An electron in a layer with an electric field and a magnetic field: hypervirial bounds

In effective atomic units, H = −½ d²/dz² + ½z + 0.125z² acts in the 1D continuum region 0 < z < 4, with ψ = 0 on both walls. The electric force is 0.5, towards the left wall. A magnetic field B = 0.5 lies in the plane of the walls, and the momentum along them centres its parabola at z = 0. Use moments of the density to locate E, the lowest level, and its force on the wall at z = R = 4, meaning −∂E/∂R at fixed potential.

Bounds, including intermediate ones, are rounded outwards (lower ones down, upper ones up), and the e at which the search starts is rounded down. Gaps come from the printed numbers.

With z = 4x and e = 32E, u = ψ obeys −u″ + Qu = eu, where Q = 64x + 64x². Let ∫u² dx = 1 and w = u′(1)². For g(0) = 0, the commutator with g∂ + ∂g gives ⟨Dg⟩ = g(1)w, where Dg = ½g‴ + 2(e − Q)g′ − Q′g. So
  g = x: w = 2e − 192⟨x⟩ − 256⟨x²⟩
  g = x²: w = 4e⟨x⟩ − 320⟨x²⟩ − 384⟨x³⟩
  g = x³: w = 6e⟨x²⟩ + 3 − 448⟨x³⟩ − 512⟨x⁴⟩
  g = x⁴: w = 8e⟨x³⟩ + 12⟨x⟩ − 576⟨x⁴⟩ − 640⟨x⁵⟩
  g = x⁵: w = 10e⟨x⁴⟩ + 30⟨x²⟩ − 704⟨x⁵⟩ − 768⟨x⁶⟩
  g = x⁶: w = 12e⟨x⁵⟩ + 60⟨x³⟩ − 832⟨x⁶⟩ − 896⟨x⁷⟩
  g = x⁷: w = 14e⟨x⁶⟩ + 105⟨x⁴⟩ − 960⟨x⁷⟩ − 1024⟨x⁸⟩
  g = x⁸: w = 16e⟨x⁷⟩ + 168⟨x⁵⟩ − 1088⟨x⁸⟩ − 1152⟨x⁹⟩
If Dg > 0 inside and g(1) ≤ 0, the two sides have opposite signs, so no level has that e. Dg is linear in e, so checking two energies excludes all between. The windows below are placed knowing the levels, from local-energy bounds.

Since ½z + 0.125z² ≥ 0, and the lowest level without it is at least 0.3084, E ≥ 0.3084. The search therefore starts at e = 9.

g = x − 9x² + 19x³ − 13x⁴ has g(1) = −2 and
  Dg = e(2 − 36x + 114x² − 104x³) + 57 − 348x + 2624x² − 5056x³ − 2240x⁴ + 8320x⁵.
At e = 9 that is 75 − 672x + 3650x² − 5992x³ − 2240x⁴ + 8320x⁵, which stays above 22 on 0 < x < 1, coming closest near x = 0.51.
At e = 33 that is 123 − 1536x + 6386x² − 8488x³ − 2240x⁴ + 8320x⁵, which stays above 2.4 on 0 < x < 1, coming closest near x = 0.20.
This excludes 9 ≤ e ≤ 33.

g = x − 2x² − 17x³ + 65x⁴ − 82x⁵ + 34x⁶ has g(1) = −1 and
  Dg = e(2 − 8x − 102x² + 520x³ − 820x⁴ + 408x⁵) − 51 + 588x − 2076x² + 10424x³ − 28736x⁴ + 16128x⁵ + 34688x⁶ − 30464x⁷.
At e = 33 that is 15 + 324x − 5442x² + 27584x³ − 55796x⁴ + 29592x⁵ + 34688x⁶ − 30464x⁷, which stays above 4.2 on 0 < x < 1, coming closest near x = 0.23.
At e = 37 that is 23 + 292x − 5850x² + 29664x³ − 59076x⁴ + 31224x⁵ + 34688x⁶ − 30464x⁷, which stays above 0.2 on 0 < x < 1, coming closest near x = 0.25.
This excludes 33 ≤ e ≤ 37.

g = −x − 47x² + 356x³ − 535x⁴ − 1398x⁵ + 5714x⁶ − 7782x⁷ + 4893x⁸ − 1202x⁹ has g(1) = −2 and
  Dg = e(−2 − 188x + 2136x² − 4280x³ − 13980x⁴ + 68568x⁵ − 108948x⁶ + 78288x⁷ − 21636x⁸) + 1068 − 6228x − 26644x² + 201400x³ − 691222x⁴ + 2148616x⁵ − 3983288x⁶ + 2350976x⁷ + 2645184x⁸ − 4175104x⁹ + 1538560x¹⁰.
At e = 58 that is 952 − 17132x + 97244x² − 46840x³ − 1502062x⁴ + 6125560x⁵ − 10302272x⁶ + 6891680x⁷ + 1390296x⁸ − 4175104x⁹ + 1538560x¹⁰, which stays above 4.6 on 0 < x < 1, coming closest near x = 0.40.
At e = 68 that is 932 − 19012x + 118604x² − 89640x³ − 1641862x⁴ + 6811240x⁵ − 11391752x⁶ + 7674560x⁷ + 1173936x⁸ − 4175104x⁹ + 1538560x¹⁰, which stays above 0.84 on 0 < x < 1, coming closest near x = 0.12.
This excludes 58 ≤ e ≤ 68.

Local-energy bounds show that the lowest level is the only one between e = 37 and 58, with the next Δ ≈ 46.0 higher. For each degree of g, linear programs extend chains of excluded windows inwards from those two values until the steps become small, each aimed part of the way to the known level and checked exactly. On what is left, any g with g(1) = 1 puts w between the extremes of Dg.
degree | new windows | e ≥ | e ≤ | gap/Δ | w ≥ | w ≤ | seconds
4 | 0 | 37 | 58 | 0.46 | 0.0 | 7.1 | 0.06
6 | 2 | 38 | 58 | 0.43 | 0.0 | 2.4 | 0.1
8 | 6 | 42 | 57 | 0.33 | 0.0 | 1.8 | 0.2
10 | 12 | 46.3 | 47.5 | 0.026 | 0.00 | 0.51 | 0.3
12 | 10 | 46.74 | 46.93 | 0.0041 | 0.22 | 0.41 | 0.4
14 | 9 | 46.779 | 46.840 | 0.0013 | 0.342 | 0.380 | 0.4
16 | 12 | 46.8167 | 46.8191 | 5.2e-5 | 0.3687 | 0.3721 | 0.6
The best of these give 1.463021 ≤ E ≤ 1.463097, and the force w/(2R³) = w/128 lies between 0.002880 and 0.002908.

The eigenfunction has e ≈ 46.818, ⟨x⟩ ≈ 0.32179 and ⟨x²⟩ ≈ 0.12297 (uncertified), so the first relation reads w ≈ 93.636 − 61.784 − 31.480 ≈ 0.37.